Ground-state bootstrap of a Fermi–Pasta–Ulam–Tsingou chain with fixed ends

On the whole of ℝ³, with ħ = 1, H = ½(p_x² + p_y² + p_z²) + V and
  V = −0.5[x² + (y − x)² + (z − y)² + z²] + 0.25[x³ + (y − x)³ + (z − y)³ − z³] + 0.25[x⁴ + (y − x)⁴ + (z − y)⁴ + z⁴].
Bound the ground energy E₀ on both sides.

Bounds, including derived ones, are rounded outwards (lower ones down, upper ones up). Widths, growth factors and percentages come from the printed numbers.

Expanded, V = 0.5x⁴ − x³y + 1.5x²y² − xy³ + 0.5y⁴ − y³z + 1.5y²z² − yz³ + 0.5z⁴ + 0.75x²y − 0.75xy² + 0.75y²z − 0.75yz² − x² + xy − y² + yz − z². The ground state is invariant under (x, y, z) → (−z, −y, −x). The partial derivatives of V are
  V_x = 2x³ − 3x²y + 3xy² − y³ + 1.5xy − 0.75y² − 2x + y
  V_y = −x³ + 3x²y − 3xy² + 2y³ − 3y²z + 3yz² − z³ + 0.75x² − 1.5xy + 1.5yz − 0.75z² + x − 2y + z
  V_z = −y³ + 3y²z − 3yz² + 2z³ + 0.75y² − 1.5yz + y − 2z
Stationarity, ⟨[H, O]⟩ = 0, gives
  O = xp_x: ⟨p_x²⟩ = 2⟨x⁴⟩ − 3⟨x³y⟩ + 3⟨x²y²⟩ − ⟨xy³⟩ + 1.5⟨x²y⟩ − 0.75⟨xy²⟩ − 2⟨x²⟩ + ⟨xy⟩
  O = yp_y: ⟨p_y²⟩ = −⟨x³y⟩ + 3⟨x²y²⟩ − 3⟨xy³⟩ + 2⟨y⁴⟩ − 3⟨y³z⟩ + 3⟨y²z²⟩ − ⟨yz³⟩ + 0.75⟨x²y⟩ − 1.5⟨xy²⟩ + 1.5⟨y²z⟩ − 0.75⟨yz²⟩ + ⟨xy⟩ − 2⟨y²⟩ + ⟨yz⟩
  O = p_x: 2⟨x³⟩ − 3⟨x²y⟩ + 3⟨xy²⟩ − ⟨y³⟩ + 1.5⟨xy⟩ − 0.75⟨y²⟩ − 2⟨x⟩ + ⟨y⟩ = 0
  O = xp_y − yp_x: −⟨x⁴⟩ + ⟨x³y⟩ − ⟨xy³⟩ − 3⟨xy²z⟩ + 3⟨xyz²⟩ − ⟨xz³⟩ + ⟨y⁴⟩ + 0.75⟨x³⟩ − 1.5⟨x²y⟩ − 1.5⟨xy²⟩ + 1.5⟨xyz⟩ − 0.75⟨xz²⟩ + 0.75⟨y³⟩ + ⟨x²⟩ + ⟨xz⟩ − ⟨y²⟩ = 0
  O = yp_z − zp_y: ⟨x³z⟩ − 3⟨x²yz⟩ + 3⟨xy²z⟩ − ⟨y⁴⟩ + ⟨y³z⟩ − ⟨yz³⟩ + ⟨z⁴⟩ − 0.75⟨x²z⟩ + 1.5⟨xyz⟩ + 0.75⟨y³⟩ − 1.5⟨y²z⟩ − 1.5⟨yz²⟩ + 0.75⟨z³⟩ − ⟨xz⟩ + ⟨y²⟩ − ⟨z²⟩ = 0
So E₀ = ⟨ε⟩, with ε = 1.5x⁴ − 3x³y + 4.5x²y² − 3xy³ + 1.5y⁴ − 3y³z + 4.5y²z² − 3yz³ + 1.5z⁴ + 1.875x²y − 1.875xy² + 1.875y²z − 1.875yz² − 2x² + 2xy − 2y² + 2yz − 2z².

Every state has ⟨O†O⟩ ≥ 0, and the ground state also has ⟨O†[H, O]⟩ ≥ 0, as O cannot lower its energy. For O = ∂_x + W, with a polynomial W, these are ⟨P⟩ ≥ 0 and ⟨N⟩ ≥ 0, where
  P = xV_x + W² − W_x, N = ½V_xx − 2WV_x + 0.5|∇W|², and likewise in the other variables.

From below:
  O = ∂_x − 0.1 + 0.6x − 0.2y − 0.1z + 0.3x² + 0.5xy − 0.4y² + 0.2yz − 0.1z²: P₁ = 2.09x⁴ − 2.7x³y + 3.01x²y² + 0.12x²yz − 0.06x²z² − 1.4xy³ + 0.2xy²z − 0.1xyz² + 0.16y⁴ − 0.16y³z + 0.12y²z² − 0.04yz³ + 0.01z⁴ + 0.36x³ + 1.98x²y − 0.06x²z − 1.43xy² + 0.14xyz − 0.12xz² + 0.16y³ + 0.02z³ − 1.7x² + 0.66xy − 0.12xz + 0.12y² + 0.03z² − 0.72x − 0.46y + 0.02z − 0.59
  O = ∂_y − 0.2x + 0.7y − 0.2z + 0.5x² − 0.5xy + 0.5yz − 0.5z²: P₂ = 0.25x⁴ − 1.5x³y + 3.25x²y² + 0.5x²yz − 0.5x²z² − 3xy³ − 0.5xy²z + 0.5xyz² + 2y⁴ − 3y³z + 3.25y²z² − 1.5yz³ + 0.25z⁴ − 0.2x³ + 1.65x²y − 0.2x²z − 2.2xy² + 0.2xz² + 2.2y²z − 1.65yz² + 0.2z³ + 0.04x² + 0.72xy + 0.08xz − 1.51y² + 0.72yz + 0.04z² + 0.5x − 0.5z − 0.7
  O = ∂_z + 0.1 − 0.1x − 0.2y + 0.6z + 0.1x² − 0.2xy + 0.4y² − 0.5yz − 0.3z²: P₃ = 0.01x⁴ − 0.04x³y + 0.12x²y² − 0.1x²yz − 0.06x²z² − 0.16xy³ + 0.2xy²z + 0.12xyz² + 0.16y⁴ − 1.4y³z + 3.01y²z² − 2.7yz³ + 2.09z⁴ − 0.02x³ + 0.12x²z − 0.14xyz + 0.06xz² − 0.16y³ + 1.43y²z − 1.98yz² − 0.36z³ + 0.03x² − 0.12xz + 0.12y² + 0.66yz − 1.7z² − 0.02x + 0.46y + 0.72z − 0.59
  ε − 0.5P₁ − 0.5P₂ − 0.5P₃ = 0.325x⁴ − 0.88x³y + 1.31x²y² − 0.26x²yz + 0.31x²z² − 0.72xy³ + 0.05xy²z − 0.26xyz² + 0.34y⁴ − 0.72y³z + 1.31y²z² − 0.88yz³ + 0.325z⁴ − 0.07x³ + 0.06x²y + 0.07x²z − 0.06xy² − 0.07xz² + 0.06y²z − 0.06yz² + 0.07z³ − 1.185x² + 1.31xy + 0.08xz − 1.365y² + 1.31yz − 1.185z² + 0.12x − 0.12z + 0.94
This is −0.83 plus a sum of squares, whose exact Gram matrix has size 9.
Hence E₀ ≥ −0.83.

From above:
  O = ∂_x + 2.5x: N₄ = −10x⁴ + 15x³y − 15x²y² + 5xy³ − 7.5x²y + 3.75xy² + 13x² − 8xy + 1.5y² + 0.75y + 2.125
  O = ∂_y + 3y: N₅ = 6x³y − 18x²y² + 18xy³ − 12y⁴ + 18y³z − 18y²z² + 6yz³ − 4.5x²y + 9xy² − 9y²z + 4.5yz² + 1.5x² − 9xy + 15y² − 9yz + 1.5z² − 0.75x + 0.75z + 3.5
  O = ∂_z + 2.5z: N₆ = 5y³z − 15y²z² + 15yz³ − 10z⁴ − 3.75y²z + 7.5yz² + 1.5y² − 8yz + 13z² − 0.75y + 2.125
  −ε − 0.16N₄ − 0.134N₅ − 0.16N₆ − 0.045V_x + 0.045V_z = 0.1x⁴ − 0.204x³y + 0.312x²y² − 0.212xy³ + 0.108y⁴ − 0.212y³z + 0.312y²z² − 0.204yz³ + 0.1z⁴ − 0.09x³ + 0.063x²y − 0.066xy² + 0.066y²z − 0.063yz² + 0.09z³ − 0.281x² + 0.4185xy − 0.4225y² + 0.4185yz − 0.281z² + 0.1905x − 0.1905z − 1.149
This equals −1.77 + vᵀGv, where the positive pivots of G's Gaussian elimination show that it is a sum of squares:
  v = (z², yz, y², xy, x², z, x, 1), G = [0.1, −0.102, 0.0501, 0, 0, 0.045, 0, −0.162; −0.102, 0.2118, −0.106, 0, 0, −0.0315, 0.0307, 0.20925; 0.0501, −0.106, 0.108, −0.106, 0.0501, 0.033, −0.033, −0.21125; 0, 0, −0.106, 0.2118, −0.102, −0.0307, 0.0315, 0.20925; 0, 0, 0.0501, −0.102, 0.1, 0, −0.045, −0.162; 0.045, −0.0315, 0.033, −0.0307, 0, 0.043, 0, −0.09525; 0, 0.0307, −0.033, 0.0315, −0.045, 0, 0.043, 0.09525; −0.162, 0.20925, −0.21125, 0.20925, −0.162, −0.09525, 0.09525, 0.621], pivots ≈ 0.10, 0.11, 0.055, 0.0073, 0.050, 0.0096, 0.0062, 0.035
Hence E₀ ≤ 1.77.

Give weight 1 to x, y and z and weight 2 to each momentum. Both conditions, for all O up to a total weight, and stationarity, for products of two such O, form a semidefinite program in the moments. Its least and greatest ⟨H⟩ bound E₀, and its duals are checked exactly. The width between the bounds is relative to the zero-point energy, E₀ − min V ≈ 1.59.

constraints | free moments | lower | upper | width | seconds
⟨V⟩ with position moments only | 18 | −1.2657 | none | — | 0.02
weight 2, without ⟨O†[H, O]⟩ ≥ 0 | 16 | −0.53 | none | — | 0.02
weight 2 (13 operators) | 24 | −0.53 | 1.41 | 1.2 | 0.04
weight 3 (32 operators) | 68 | 0.559 | 0.89 | 0.21 | 0.3
weight 4 (71 operators) | 135 | 0.59378 | 0.616 | 0.014 | 3
weight 5 (140 operators) | 274 | 0.5945441 | 0.59474 | 1.2×10⁻⁴ | 53

Trial states give E₀ ≤ 0.81 (Hartree product) and E₀ ≤ 0.5945526 (24 oscillator states a variable). The bootstrap's upper bound passes the first at weight 4.

With constraints left out at weight 3, each bound's distance from the opposite end of the best interval, [0.5945441, 0.5945526], grows by the factor in brackets:

restriction | lower | upper
momenta appear in no product | 0.536 (×1.6) | 1.35 (×2.6)
no O above weight 2 mixes variables | 0.12 (×13) | 1.20 (×2.0)
⟨O†[H, O]⟩ ≥ 0 only to weight 2, stationarity kept | −0.53 (×32) | 1.41 (×2.8)
no O of weight 3 acts on x or z | −0.43 (×29) | 1.38 (×2.7)
no O of weight 3 acts on y | 0.01 (×16) | 1.24 (×2.2)

The same constraints bound other means. The further columns are uncertified.

mean of | certified at weight 3 | a loose optimum at weight 2, without ⟨O†[H, O]⟩ ≥ 0 | Hartree product state
x | [−0.12, 0.26] | 0.021 | 0.21
x² | [0.51, 0.81] | 1.11 | 0.47
y² | [0.47, 0.99] | 1.11 | 0.35
xy | [0.12, 0.49] | 0.48 | 0 within 10⁻⁴
xz | [−0.07, 0.35] | 0.29 | −0.042
x⁴ | [0.77, 1.42] | 1.24 | 0.56
p_x² | [0.55, 0.78] | 0.28 | 0.62

The covariance of x and y is in [0.12, 0.49], so they are correlated. O = x + 0.97y + z − 0.13x² − 0.06xy + 0.06yz + 0.13z² − 0.09x³ − 0.09z³ has zero mean, ⟨O[H, O]⟩ ≤ 1.3002 and ⟨O²⟩ ≥ 1.7266, so E₁ − E₀ ≤ 0.754 (diagonalization gives 0.487). A Gaussian with variances 0.4, 0.34 and 0.4, centred at (0.18, 0, −0.18), gives E₀ ≤ 0.870, above the best upper bound by 17% of the zero-point energy.